Quantum bond vibrations in an acyclic C₁₃H₁₅⁺ skeleton

In a Su–Schrieffer–Heeger model without Coulomb terms, 12 π electrons in all, each of spin ½, move on 13 carbon atoms, bonded along 1–2–3–4–5–6–7–8–9–10, 3–13, 8–12, 9–11. The one-electron matrix h has −t on each of the 12 bonds, and each t is the coordinate of its own untruncated oscillator, with the potential (t − 1)²/κ and the quantum ω. In units of an unstrained bond's hopping, κ = 0.5 and ω = 0.2. Enclose the ground energy E, counted from the free oscillators' zero-point energy.

Bounds are rounded outwards (lower ones down, upper ones up), and both terms of a bond's energy are rounded so as to lower it. The tables' gaps come from the printed numbers.

At t = 1, det(x + h) = x(x − 1)(x + 1)(x¹⁰ − 11x⁸ + 41x⁶ − 58x⁴ + 24x² − 2). The occupied Hückel levels are −2.103, −1.952, −1.470, −1.000, −0.704, −0.333, which give −15.124. A Lewis structure that doubles 1–2, 3–13, 4–5, 6–7, 8–12, 9–11, at t = 1.5, gives E ≤ −6·2.5 = −15.

At any geometry the electrons' energy is at least −tr|X| − μ, with X = h − μ, and tr|X| ≤ tr(A + XA⁻¹X)/2 for every matrix A > 0. That is quadratic in the t's, so H lies above a set of softened harmonic oscillators. For μ = 0 and a diagonal A, each atom adds −A/2. A bond gains −ct², with c the mean of 1/A on its two atoms, and its ground energy is −c/(1 − κc) + (ω/2)(√(1 − κc) − 1).
A = 1.9, as in McClelland's bound, gives E ≥ −13·0.95 − 12(0.7143 + 0.0142) = −21.092. Better, take A = 1.4 on the five atoms with one bond, 1.9 on the five atoms with two bonds and 2.3 on the three atoms with three bonds:
one bond of type 1–2: c = 165/266, 1 − κc = 367/532, energy −0.8992 − 0.017
four bonds of type 1–3: c = 185/322, 1 − κc = 459/644, energy −0.8062 − 0.0156
three bonds of type 2–2: c = 10/19, 1 − κc = 14/19, energy −0.7143 − 0.0142
three bonds of type 2–3: c = 210/437, 1 − κc = 332/437, energy −0.6326 − 0.0129
one bond of type 3–3: c = 10/23, 1 − κc = 18/23, energy −0.5556 − 0.0116
So E ≥ −(5·1.4 + 5·1.9 + 3·2.3)/2 − 1·0.9162 − 4·0.8218 − 3·0.7285 − 3·0.6455 − 1·0.5672 = −20.5926.

From above, relaxing the bonds to t = 1 + κp, with p the bond order, moves the levels to −2.70, −2.51, −1.96, −1.41, −1.05, −0.57, at an elastic cost of 2.670. From the unrounded levels, that determinant gives E ≤ −17.747, and mixing in states with one phonon and one electron–hole pair gives E ≤ −17.800 (10 ms). The unrounded levels' HOMO–LUMO gap goes from 0.333 to 0.572. The tables give upper minus lower bound relative to the upper bound's gain over Hückel, here 2.676. The choice A = |X|, with μ at the Fermi level, makes the inequality exact at one geometry. At the relaxed one its diagonal is 1.37, 1.78, 2.09, 1.64, 1.72, 1.72, 1.65, 2.06, 2.15, 1.04, 1.04, 1.23, 1.21. The first two rows are worked above, and the last bound is a separate certificate with a full matrix A.
A | E ≥ | gap
a number | −21.092 | 123%
by number of bonds | −20.5926 | 104%
|X| with every t ≈ 1.31 | no bound: the oscillators are unstable | undefined
|X| at the relaxed geometry | no bound: the oscillators are unstable | undefined
optimized (20 ms) | −18.072 | 10%

The optimized A leaves frequencies of 0.43, 0.64, 0.65, 0.68, 0.74, 0.76, 0.81, 0.82, 0.84, 0.86, 0.88, 0.88 times ω. Against the determinant it loses 0.325, 6.8% of that in the potential's minimum and 93.2% in zero-point energy, while the phonon admixture gains 0.053. Uncertified:
bonds | Hückel p | relaxed t | mean t in the lower bound
1–2 | 0.91 | 1.47 | 1.46
2–3 | 0.40 | 1.17 | 1.18
3–4 | 0.45 | 1.20 | 1.21
3–13 | 0.79 | 1.42 | 1.41
4–5, 6–7 | 0.77 | 1.41 | 1.39
5–6 | 0.52 | 1.22 | 1.24
7–8 | 0.46 | 1.20 | 1.21
8–9 | 0.35 | 1.15 | 1.15
8–12 | 0.81 | 1.43 | 1.41
9–10, 9–11 | 0.66 | 1.34 | 1.33

one change | range of relaxed t | E ≥, relaxed A | E ≥, optimized A | E ≤ | gap
ω = 0.03 | as above | unstable | −17.800 | −17.755 | 1.7%
ω = 0.3 | as above | unstable | −18.219 | −17.823 | 15%
ω = 0.5 | as above | unstable | −18.498 | −17.864 | 23%
ω = 1 | as above | unstable | −19.136 | −17.946 | 42%
κ = 0.1 | 1.03 to 1.09 | −15.723 | −15.721 | −15.654 | 13%
κ = 0.2 | 1.07 to 1.18 | −16.319 | −16.312 | −16.187 | 12%
κ = 0.3 | 1.10 to 1.28 | −16.914 | −16.900 | −16.722 | 11%
κ = 1.2 | 1.31 to 2.15 | unstable | −22.183 | −21.651 | 8.2%
κ = 1.5 | 1.36 to 2.44 | unstable | −23.963 | −23.334 | 7.7%